A moment hierarchy for spins 5/2 on a ring of 9 with second-neighbour bonds

All 9 sites have spin s = 5/2. H = Σ J Sᵢ·Sⱼ over 18 bonds:
J = 1 on the path 1–2–…–9, 1–3, 1–8, 1–9, 2–4, 2–9, 3–5, 4–6, 5–7, 6–8, 7–9
It has 1.0×10⁷ states and 18 site symmetries. Enclose its ground-state energy E₀.

Bounds are rounded outwards (lower ones down, upper ones up). Gaps and percentages come from the printed bounds.

Luttinger–Tisza. The matrix J has det(x − J) = (x + 2)²(x − 4)(x³ − 3x − 1)². Its lowest eigenvalue is −2 (2-fold), so J + μ ⪰ 0 for μ = 2. Then H + ½Σ μSᵢ² is a sum of squares, and E₀ ≥ −½Σ μ s(s+1) = −½(9×2×8.75) ≥ −78.750. With s² instead, unentangled states have ⟨H⟩ ≥ −56.250.

Or split H into solvable pieces and their symmetry images, and add up the minima. S(A) sums the spins on the sites A:
  0.25 S₁·S(3,8) ≥ −0.25×(5/2)×(5 + 1) = −3.75 [9 images]
  0.25 S(1,2,3)² ≥ 0.25×(1/2)×(3/2) = 0.1875 [9 images]
Pairs in several pieces get their full J: 2×0.5 = 1 on 1–2; 0.5 + 2×0.25 = 1 on 1–3 (and pairs equivalent by symmetry). Subtract the squares' s(s+1) terms, 6.75×8.75 = 59.0625. So E₀ ≥ −9×3.75 + 9×0.1875 − 59.0625 = −91.125. Luttinger–Tisza's optimum would make 0.25 S(1,2,3)² ≈ 0.00, below its minimum.

From above, couple spins of sizes a and b to c (a ⊗ b → c), step by step. In a coupled state Sᵢ acts as gᵢS(A) (projection theorem), with g = 1 at first. Joining A to B adds the energy K times the product S(A)·S(B), where K = Σ J gᵢgⱼ over the bonds between them:
  Align S(1,4,7) to 15/2: g = 1/3.
  Align S(2,5,8) to 15/2: g = 1/3.
  Align S(3,6,9) to 15/2: g = 1/3.
  S(1,4,7) with S(3,6,9), 15/2 ⊗ 15/2 → 8: product (72 − 63.75 − 63.75)/2 = −27.75, K = 6×1×(1/3)×(1/3) = 2/3, energy −18.5; g scales by 1/2 and 1/2.
  S(1,3,4,6,7,9) with S(2,5,8), 8 ⊗ 15/2 → 1/2: product (0.75 − 72 − 63.75)/2 = −67.5, K = 12×1×(1/6)×(1/3) = 2/3, energy −45.
So E₀ ≤ −18.5 − 45 = −63.5, with S = 1/2.

Matrix-product states of spin 1/2 keeping 10, 30, 100 and 283 multiplets (3 s) certify E₀ ≤ −63.809, −65.753, −65.895 and −65.895. From below, minimize ⟨H⟩ over moments that obey ⟨O†O⟩ ≥ 0 for O in a growing span of operators, and two commutator conditions that any ground state meets. Quadratics are Sᵢ·Sⱼ, Sᵢ×Sⱼ and the symmetric traceless tensors SᵢᵃSⱼᵇ (also with i = j). Gaps are relative to the best trial energy, −65.895:
  the identity and the 9 spins, which is Luttinger–Tisza with the best μ (4 moments, <0.1 s): E₀ ≥ −78.750, gap 20%
  + quadratics on the 18 bonds (42 moments, <0.1 s): E₀ ≥ −67.920, gap 3.1%
  + quadratics on all 36 pairs (54 moments, <0.1 s): E₀ ≥ −67.015, gap 1.7%
  + ⟨[H, Sᵢ·Sⱼ×Sₖ]⟩ = 0 (54 moments, <0.1 s): E₀ ≥ −66.989, gap 1.7%
  + ⟨[O†, [H, O]]⟩ ≥ 0 (54 moments, 0.3 s): E₀ ≥ −66.845, gap 1.4%
  + Sᵢ(Sⱼ·Sₖ) and Sᵢ·Sⱼ×Sₖ on connected sites (368 moments, 0.7 s): E₀ ≥ −66.227, gap 0.50%
So −7.3586 ≤ E₀/9 ≤ −7.3216. Entanglement gains at least −56.25 + 65.895 = 9.645, and the enclosure's width, 0.332, is 3.4% of that.

The quadratics gain 11.735 in reaching −67.015. That bound falls to −68.357 (11% of the gain lost) without Sᵢ·Sⱼ, falls to −76.551 (81% of the gain lost) without Sᵢ×Sⱼ and falls to −67.028 (under 1% of the gain lost) without the tensors.

Uncertified mean ⟨Sᵢ·Sⱼ⟩ in the last relaxation (trial state in brackets):
  distance 1: −3.51 (−3.51) on 9 pairs like 1–2, −3.85 (−3.81) on 9 pairs like 1–3
  distance 2: 5.69 (5.72) on 9 pairs like 1–4, −2.71 (−2.73) on 9 pairs like 1–5
The pieces' gap of 38% arises as the trial state's unrounded correlations give 0.25 S₁·S(3,8) ≈ −1.9 against −3.75 and 0.25 S(1,2,3)² ≈ 1.15 against 0.1875.

With ⟨H⟩ at most the trial energy, quadratics and commutators certify that in any ground state ⟨Sᵢ·Sⱼ⟩, averaged over the 9 pairs like 1–2, is in [−3.79, −2.87], out of [−8.75, 6.25]. Likewise S(S+1) ≤ 3.2, so the total spin is 1/2.